Order of two Bloch levels at Γ in a face-centred orthorhombic lattice with space group Fmmm

A particle in the infinite continuum has H = −∇² + V, with

V = −3 C₁ + 0.8 C₂
C₁ = cos x cos y cos z
C₂ = cos 2z

The coordinates are the phases bᵢ·r of the conventional cell's reciprocal basis, so ∇² = ∂x² + 0.75∂y² + 1.25∂z², with energies in units of ħ²b₁²/2m. Reciprocal vectors G = (h, j, l) have integer entries that are all even or all odd, and |G|² = h² + 0.75j² + 1.25l².

At Bloch vector k = (0, 0, 0), sector A is even under (x, y, z) → (x, −y, z), and odd under (−x, y, z) and (x, −y, −z). Sector B is even under (−x, y, z) and (x, −y, z), and odd under (x, y, −z). Bound their lowest levels, E_A and E_B, and Δ = E_B − E_A.

Bounds are rounded outwards (lower ones down, upper ones up). Percentages and bounds on Δ come from the printed numbers.

Term by term V ≥ −(3×1 + 0.8×1) = −3.8, and subdividing the cell proves V ≥ v = −2.21.

Sector A has symmetrized waves of kinetic energy 3, 9, 9, …, of which seven are needed.

function | kinetic energy t | mean square
f₁ = sin x cos y sin z | 3 | 1/8
f₂ = sin 2x sin 2z | 9 | 1/4
f₃ = sin 3x cos y sin z | 11 | 1/8
f₄ = sin 2x cos 2y sin 2z | 12 | 1/8
f₅ = sin x cos y sin 3z | 13 | 1/8
f₆ = sin 3x cos y sin 3z | 21 | 1/8
f₇ = sin 2x sin 4z | 24 | 1/4

C₁f₁ = (1/8) f₂ + (1/8) f₄
C₂f₁ = −(1/2) f₁ + (1/2) f₅
Vf₁ = −0.4 f₁ − 0.375 f₂ − 0.375 f₄ + 0.4 f₅
C₁f₂ = (1/4) f₁ + (1/4) f₃ + (1/4) f₅ + (1/4) f₆
C₂f₂ = (1/2) f₇
Vf₂ = −0.75 f₁ − 0.75 f₃ − 0.75 f₅ − 0.75 f₆ + 0.4 f₇

So f₁ has energy θ = 3 − 0.4 = 2.6, and squared couplings (after normalization) w₂ = 0.375²×2 = 0.28125, w₄ = 0.375² = 0.140625 and w₅ = 0.4² = 0.16. Orthogonal to f₁ and f₂, H ≥ t + v ≥ 9 − 2.21 = 6.79. So E = 2.521 is a lower bound if the Schur complement of H − E on f₁ and f₂ is nonnegative. Each other function lowers that by at most the product of its couplings over t + v − E, which leaves 1/8 × [[a, b], [b, c]], with
a = 0.079 − 0.140625/7.269 − 0.16/8.269 ≥ 0.0403
c = 12.958 − 0.5625/6.269 − 0.5625/8.269 − 0.5625/16.269 − 0.32/19.269 ≥ 12.749
|b| = |−0.75 + 0.3/8.269| ≤ 0.7138
As a > 0 and ac ≥ b², E_A ≥ 2.521. From above, f₁ + u f₂ has energy (2.6 − 1.5 u + 18 u²)/(1 + 2 u²), and u = 0.058 gives E_A ≤ 2.557.

Sector B starts at t = 3, 5, 8, …, of which seven are needed.

function | t | mean square
g₁ = cos x cos y sin z | 3 | 1/8
g₂ = sin 2z | 5 | 1/2
g₃ = cos 2y sin 2z | 8 | 1/4
g₄ = cos 2x sin 2z | 9 | 1/4
g₅ = cos 2x cos 2y sin 2z | 12 | 1/8
g₆ = cos x cos y sin 3z | 13 | 1/8
g₇ = sin 4z | 20 | 1/2

C₁g₁ = (1/8) g₂ + (1/8) g₃ + (1/8) g₄ + (1/8) g₅
C₂g₁ = −(1/2) g₁ + (1/2) g₆
Vg₁ = −0.4 g₁ − 0.375 g₂ − 0.375 g₃ − 0.375 g₄ − 0.375 g₅ + 0.4 g₆
C₁g₂ = (1/2) g₁ + (1/2) g₆
C₂g₂ = (1/2) g₇
Vg₂ = −1.5 g₁ − 1.5 g₆ + 0.4 g₇

Here θ = 3 − 0.4 = 2.6, and w₂ = 0.375²×4 = 0.5625, w₃ = 0.375²×2 = 0.28125, w₄ = 0.375²×2 = 0.28125, w₅ = 0.375² = 0.140625 and w₆ = 0.4² = 0.16. Keeping g₁ and g₂, with E = 2.232 below 8 − 2.21:
a = 0.368 − 0.28125/3.558 − 0.28125/4.558 − 0.140625/7.558 − 0.16/8.558 ≥ 0.1899
c = 11.072 − 2.25/8.558 − 0.64/15.558 ≥ 10.7679
|b| = |−1.5 + 0.6/8.558| ≤ 1.4299
As a > 0 and ac ≥ b², E_B ≥ 2.232. From above, g₁ + u g₂ has energy (2.6 − 3 u + 20 u²)/(1 + 4 u²), and u = 0.14 gives E_B ≤ 2.386.

So far −0.325 ≤ Δ ≤ −0.135, which already puts B lower. Now let P project on a sector's n functions of least kinetic energy, listed above or not. Ritz's upper bound ignores the rest. Schur's lower bound keeps the couplings to them, but lowers V to −2.21 among them. Aronszajn's lowers W = V + 2.21 ≥ 0 to WP(PWP)⁻¹PW, and also bounds the second level, which Temple's inequality needs.

sector | n | Ritz (upper) | Schur | Aronszajn | Temple | (upper − best lower)/splitting | time
A | 1 | 2.600 | 2.495 | 2.501 | 2.461 | 40% | 4 ms
A | 3 | 2.557 | 2.521 | 2.522 | 2.510 | 14% | 5 ms
A | 7 | 2.53003 | 2.52965 | 2.52965 | 2.52891 | 0.15% | 4 ms
A | 17 | 2.5297078 | 2.5297026 | 2.5297026 | 2.5296833 | 0.0021% | 5 ms
A | 39 | 2.52970302 | 2.52970298 | 2.52970298 | 2.52970277 | 1.6×10⁻⁵% | 8 ms
B | 1 | 2.60 | 1.84 | 2.00 | 0.95 | 244% | 4 ms
B | 3 | 2.339 | 2.260 | 2.265 | 2.184 | 30% | 4 ms
B | 7 | 2.2862 | 2.2840 | 2.2840 | 2.2765 | 0.90% | 4 ms
B | 16 | 2.28440 | 2.28424 | 2.28424 | 2.28332 | 0.065% | 5 ms
B | 37 | 2.28425786 | 2.28425756 | 2.28425756 | 2.28425383 | 0.00012% | 7 ms

Hence −0.24544546 ≤ Δ ≤ −0.24544512, and B is lower. Among all the levels at this k (uncertified), E_A is band 6 and E_B is band 3.

First-order perturbation theory gives Δ = 0, missing the splitting. Second order gives 2.6 − 0.28125/6 − 0.140625/9 − 0.16/10 ≈ 2.5215 for A, which is provably too low, by about 3.3% of |Δ|. For B it gives 2.6 − 0.5625/2 − 0.28125/5 − 0.28125/6 − 0.140625/9 − 0.16/10 ≈ 2.1840, which is provably too low, by about 41% of |Δ|.

Against E_B ≈ 2.284258, at n = 7 the Ritz value, 2.286108, is 0.001850 too high and the Schur bound, 2.284028, is 0.000230 too low. The omitted part of the state has mean kinetic energy 16 and mean potential −0.8 (uncertified), where the bound assumes −2.21. Giving every omitted function the least of their kinetic energies, 13, makes the Schur bound 2.282942, which multiplies its error by 5.7. Using the floor −3.8 instead makes the Schur bound 2.283693, which multiplies its error by 2.5.